Is there a gap in a qutrit chain with the moves 01 ↔ 02 and 10 ↔ 20?

Each site of an infinite chain has the states |0⟩, |1⟩, |2⟩, and H = Σhᵢ, where hᵢ acts on 2 consecutive sites as 2P₁ + P₂ + P₃, with orthogonal projectors on
P₁: |01⟩ − |02⟩
P₂: |10⟩ − |20⟩
P₃: the span of |21⟩, |22⟩
Bound Δ, the infimum of the positive spectrum over all finite defects and domain walls between zero-energy states.

All bounds are rounded outwards (lower ones down, upper ones up). The percentage width comes from the printed bounds.

The moves conserve the count N(1) + N(2). Up to period 3, the repeating patterns on which no term acts are 0 and 1.

Upper bounds. H maps a finite defect in such patterns only to other shapes and positions of it, and any positive level among these is at least Δ. A search of hundreds of defects for low levels gave these examples:
- …000 1 000… and …000 2 000… form a closed class, which stays in place. On it 2H = [[3,−3], [−3,3]]. Here there is 1 zero mode, and the next level is 3.
- …111 2 111… cannot move. On it H = 1.
- …000 111… and …000 2 111… form a closed class, which stays in place. On it H = [[1,−1], [−1,2]]. Here the lowest level is (3 − √5)/2 ≤ 0.381967.

On 3 sites, h₁+h₂ splits the strings on which it acts into connected classes:
001 002: [[1,−1], [−1,1]], eigenvalues 0, 2
010 020: [[3,−3], [−3,3]]/2, eigenvalues 0, 3
011 021 (and 1 more with this spectrum): [[1,−1], [−1,2]], characteristic polynomial x² − 3x + 1, eigenvalues (3 − √5)/2, (3 + √5)/2
100 200 (and 1 more with this spectrum): [[1,−1], [−1,1]]/2, eigenvalues 0, 1
101 102 201 202: [[3,−2,−1,0], [−2,3,0,−1], [−1,0,3,−2], [0,−1,−2,3]]/2, eigenvalues 0, 1, 2, 3
121 (and 3 more with this spectrum): 1
210 220: [[3,−1], [−1,3]]/2, eigenvalues 1, 2
221 (and 1 more with this spectrum): 2

A short certificate, checked exactly, is M = {h₁,h₂} + ΣᵢΣ_P aᵢ(P) g(P) Pᵢ ≥ 0, where h = Σg(P) P:
projector | g | a₁, a₂ | g − Σa
P₁ | 2 | 1.62, 0.01 | 0.37
P₂ | 1 | 0.4, 0.23 | 0.37
P₃ | 1 | 0.01, 0.62 | 0.37
The anticommutators have total weight 1 at distance 1, as in H², and farther terms commute and have products ≥ 0. So the translates of M add up to at most H² − 0.37H, and Δ ≥ 0.37. On each class of connected states on which a term acts, M is
001 002: [[1,−1], [−1,1]]/100, eigenvalues 0, 1/50
010 020: [[747,−747], [−747,747]]/200, eigenvalues 0, 747/100
011 021 (and 1 more with this spectrum): [[81,−131], [−131,212]]/50, characteristic polynomial 2500x² − 14650x + 11, eigenvalues 0.000751, 5.86
100 200: [[1,−1], [−1,1]]/5, eigenvalues 0, 2/5
101 102 201 202: [[121,−101,−120,100], [−101,121,100,−120], [−120,100,121,−101], [100,−120,−101,121]]/100, eigenvalues 0, 1/50, 2/5, 221/50
110 120: [[23,−23], [−23,23]]/200, eigenvalues 0, 23/100
121 (and 1 more with this spectrum): 31/50
210 220: [[225,−223], [−223,225]]/200, eigenvalues 1/100, 56/25
211 (and 1 more with this spectrum): 1/100
221 (and 1 more with this spectrum): 263/100

Lower bounds. Let εₘ be the least nonzero level of m consecutive terms with open ends. Terms more than 1 apart commute, so their products are ≥ 0, and ‖h‖ ≤ 2. Squaring the block and adding its translates, as Knabe did, then gives Δ ≥ (mεₘ − 2)/(m − 1). Gosset and Mozgunov's weights j(m + 1 − j) on the terms give (ε₇ − 1/6) at m = 7. More flexibly, a semidefinite program makes Σᵢⱼhᵢhⱼ/(m − |i − j|) − γΣhᵢ/m + Y⊗1 − 1⊗Y ≥ 0 on the block, where Y acts on the excited states of m − 1 terms, within each class of strings that they connect. Over all translates Y cancels and only distant products are missing, so H² ≥ γH and Δ ≥ γ.
m | largest matrix | εₘ ≥ | in the class of | Knabe | Gosset–Mozgunov | unknowns in Y | γ | seconds
2 | 4 | 0.3819 | 011 | none | none | 4 | 0.381965 | 0.04
3 | 4 | 0.3819 | 0011 | none | none | – | not run | 0.02
4 | 8 | 0.3819 | 00011 | none | none | – | not run | 0.07
5 | 16 | 0.3819 | 000011 | none | 0.105 | – | not run | 0.2
6 | 16 | 0.3819 | 0000011 | 0.0582 | 0.173 | – | not run | 0.4
7 | 32 | 0.3819 | 00000011 | 0.112 | 0.215 | – | not run | 1

What mattered at m = 2. Each version of that inequality is limited by a worst block state (uncertified), whose products at distance 0, 1, … add up to about the best γ, in units of its energy. With Y = 0 it has 38, 62% of its energy on successive terms (averaged over degenerate states), whereas Y forces equal shares.
version | % of its energy in the leading parts of h | products by distance | γ
Y = 0 | P₃: 62, P₁: 38 | 1.379, −1.940 | none
full | P₃: 72, P₁: 28 | 1.276, −0.894 | 0.381965

So 0.381965 ≤ Δ ≤ 0.381967, a width of under 0.001% of the upper bound.